Weighted clusters for the spin-1/2 Heisenberg model on the simplex-decorated square lattice, J = (1, 1, 1)

Spins 1/2 sit on the infinite square lattice with every site replaced by a fully connected group of sites, one for each of its bonds. Its 2D cell has four sites (A1 to A4), and A2(0,−1) is A2 shifted by (0,−1) cells. Each cell's eight bonds form three symmetry classes:
class 1, J₁ = 1: A1–A3, A1–A4, A2–A3, A2–A4 (making squares)
class 2, J₂ = 1: A1–A2, A3–A4 (making dimers)
class 3, J₃ = 1: A1–A2(0,−1), A3–A4(1,0) (making dimers)
H = Σ J Sᵢ·Sⱼ counts each bond once, with ħ = 1. Bound the ground-state energy per site, e.

Bounds are rounded outwards (lower ones down, upper ones up). Unless stated otherwise, gaps and percentages come from the printed numbers.

Let c₁, c₂, c₃ be the means of ⟨S·S⟩ over each class. Then e = c₁ + 0.5 c₂ + 0.5 c₃. Adding angular momenta shows 2c₁ + c₂ + c₃ ≥ −3/2 on a four-arm star (A1, A2, A3, A4, A2(0,−1)). Multiplying by 0.5 gives e ≥ −0.7500.

Any state bounds e from above. These repeat a unit along the given cell vectors, perhaps with commuting or disjoint gates on top, so that interval arithmetic can evaluate them on the infinite lattice.
optimized unit | repeated by | e ≤
four unentangled spins | (1,0) (0,1) | −0.25 + 10⁻⁶
four spins with 8 commuting gates exp(−iθSᶻSᶻ), one a bond, in local axes | (1,0) (0,1) | −0.4203
one 16-site cluster | (2,0) (1,−2) | −0.4225
one 16-site cluster joined by four 4-site gates | (2,0) (0,2) | −0.4597

For Anderson's cluster bound, spread one cell's total couplings, 4 for c₁, 2 for c₂ and 2 for c₃, over the matching terms in a cluster, to make an operator W. Averaged over its symmetry copies, ⟨W⟩ = 4e in the ground state, so e ≥ λ/4 for its lowest eigenvalue λ. The weights can be tuned, and other terms added with weights that cancel over equivalent places, since neither changes that average. These are six of 50 clusters tried with tuned weights, each the best trade-off of bound and simplicity in its size range, except IV, picked as a weaker contrast:
I, A1 with its four neighbours: A1, A2(0,−1), A2, A3, A4
II, a tetrahedron with its four neighbours: A1, A2, A3, A4, A1(0,1), A2(0,−1), A3(−1,0), A4(1,0)
III, A1 with its four neighbours and six further sites: A1, A2(0,−1), A2, A1(0,−1), A1(0,1), A3, A4, A3(0,−1), A4(0,−1), A3(−1,0), A4(1,0)
IV, a class-2 bond with its four neighbours and six further sites: A1, A2, A3, A4, A1(0,1), A2(0,−1), A1(0,−1), A2(0,1), A3(0,1), A3(0,−1), A4(0,1), A4(0,−1)
V, a triangle with its four neighbours and six further sites: A1, A2, A4, A3, A3(−1,0), A1(0,1), A2(0,−1), A4(0,1), A4(0,−1), A3(0,1), A3(0,−1), A1(0,−1), A2(0,1)
VI, a class-2 bond with its four neighbours and ten further sites: A1, A2, A3, A4, A1(0,1), A2(0,−1), A3(−1,0), A4(1,0), A1(0,−1), A2(0,1), A1(0,2), A2(0,−2), A3(0,1), A3(0,−1), A4(0,1), A4(0,−1)

The table has certified lower bounds on e, with the number of free weights in brackets. The gap is from a row's best bound to the best trial state's energy, relative to that energy's magnitude, 0.4597.
cluster | sites | bonds by class | equal weights | tuned weights | added pair terms | added four-site terms | gap | seconds
I | 5 | 4+2+1 | −0.5916 | −0.5350 (2) | none free | none free | 16% | <0.1
II | 8 | 4+2+4 | −0.5350 | none free | none free | none free | 16% | 0.1
III | 11 | 8+4+4 | −0.5581 | −0.5093 (8) | −0.5033 (18) | −0.4971 (142) | 8.1% | 22
IV | 12 | 12+6+2 | −0.5810 | −0.5182 (5) | −0.5182 (8) | −0.5171 (56) | 12% | 1
V | 13 | 12+6+3 | −0.5649 | −0.5057 (9) | −0.5034 (23) | not run | 9.5% | 2
VI | 16 | 12+6+6 | −0.5556 | −0.5009 (7) | −0.4990 (18) | not run | 8.5% | 30
On III, tuned weights close 50% of the gap from −0.5581, added pair terms 6.1% and added four-site terms 6.3%. The 11 sites of III beat the 12 of IV by 0.02.

Number the sites of VI from 1 to 16. Each row's terms share its weight evenly.
for | terms | equal weight | mean in a ground state of that W | tuned weight
c₁ | 1–3, 1–4, 2–3, 2–4 | 4/3 | −0.121 | 2.41
c₁ | 5–13, 5–15, 6–14, 6–16 | 4/3 | 0.000 | 1.24
c₁ | 9–14, 9–16, 10–13, 10–15 | 4/3 | 0.000 | 0.35
c₂ | 1–2 | 1/3 | −0.137 | 0.79
c₂ | 3–4 | 1/3 | −0.112 | 0.4
c₂ | 5–10, 6–9 | 2/3 | −0.276 | 0.65
c₂ | 13–15, 14–16 | 2/3 | −0.750 | 0.16
c₃ | 1–6, 2–5 | 2/3 | −0.601 | 1.68
c₃ | 3–8, 4–7 | 2/3 | −0.672 | 0.31
c₃ | 9–12, 10–11 | 2/3 | −0.668 | 0.01
Equal weights let c₂ be −0.750 on 13–15 but −0.112 on the equivalent 3–4. Tuning gives these two terms the weights 0.080 and 0.40, and both means become −0.162 in a mixture of the tuned W's lowest states. For total Sᶻ = 0, 1, 2, 3, 4, W's lowest levels are −2.0035, −2.0032, −2.0031, −1.9974, −1.9919, and no other sector goes below the least of them. With these rounded weights, interval Cholesky factorization proves W ≥ −2.0035, so e ≥ −0.5009.

That optimum still tells apart operators that the lattice makes equivalent. Added terms equalize the sets (a) and (b) in turn, each the best of up to four tried, using five of the eleven further free weights.
set | added terms | mean just before its turn | weight
(a) | S·S on 1–12, 2–11 | −0.093 | 0.086
(a) | S·S on 5–6 | −0.097 | 0.108
(a) | S·S on 7–8 | −0.162 | −0.194
(b) | S·S on 1–5, 2–6 | 0.084 | 0.118
(b) | S·S on 1–9, 2–10 | 0.077 | −0.027
(b) | S·S on 3–7, 4–8 | 0.075 | −0.165
(b) | S·S on 5–11, 6–12 | 0.093 | 0.074
The ten earlier weights are now 2.41, 1.261, 0.329, 0.725, 0.527, 0.573, 0.175, 1.593, 0.395, 0.012. With this rounding, W ≥ −1.9970, so e ≥ −0.4993, a gain of 0.0016. With unrounded weights, the two steps bring 83% and 17% of the gain. The table's −0.4990 comes from a separate certificate, with all 18 free weights tuned to seven decimals.

The best lower bound is the table's entry for III with added four-site terms, whose certificate isn't printed. So −0.4971 ≤ e ≤ −0.4597, which is 0.2097 to 0.2471 below the unentangled state's −0.25. Diagonalizing 20 sites with periods (2,−1) (1,2) gives an uncertified −0.4946.
uncertified mean | optimum of cluster III | best trial state | difference × coefficient in e
c₁ | −0.1467 | −0.1493 | −0.0026
c₂ | −0.1466 | −0.0681 | 0.0393
c₃ | −0.5542 | −0.5527 | 0.0008
The last column adds up to 0.0375, which differs from cluster III's gap of 0.0374 owing to rounding.

Retuning cluster V, without added terms, at other values of J₃ gives these bounds, beside its uncertified means:
J₃ | e ≥ | c₁ | c₂ | c₃
0.25 | −0.3798 | −0.27 | −0.20 | −0.08
0.5 | −0.3995 | −0.26 | −0.15 | −0.25
0.75 | −0.4428 | −0.22 | −0.12 | −0.44
1.25 | −0.5791 | −0.15 | −0.10 | −0.61
1.5 | −0.6580 | −0.13 | −0.09 | −0.65
2 | −0.8253 | −0.10 | −0.08 | −0.69
Used as a trial state at another J₃, the original ground state has energy e + (0.5 c₃)(J₃ − 1), which can't be below that row's bound. Since e ≤ −0.4597, J₃ = 2 gives c₃ ≥ (−0.8253 + 0.4597)/0.5 ≥ −0.732 and J₃ = 0.5 gives c₃ ≤ (−0.3995 + 0.4597)/(−0.25) ≤ −0.240.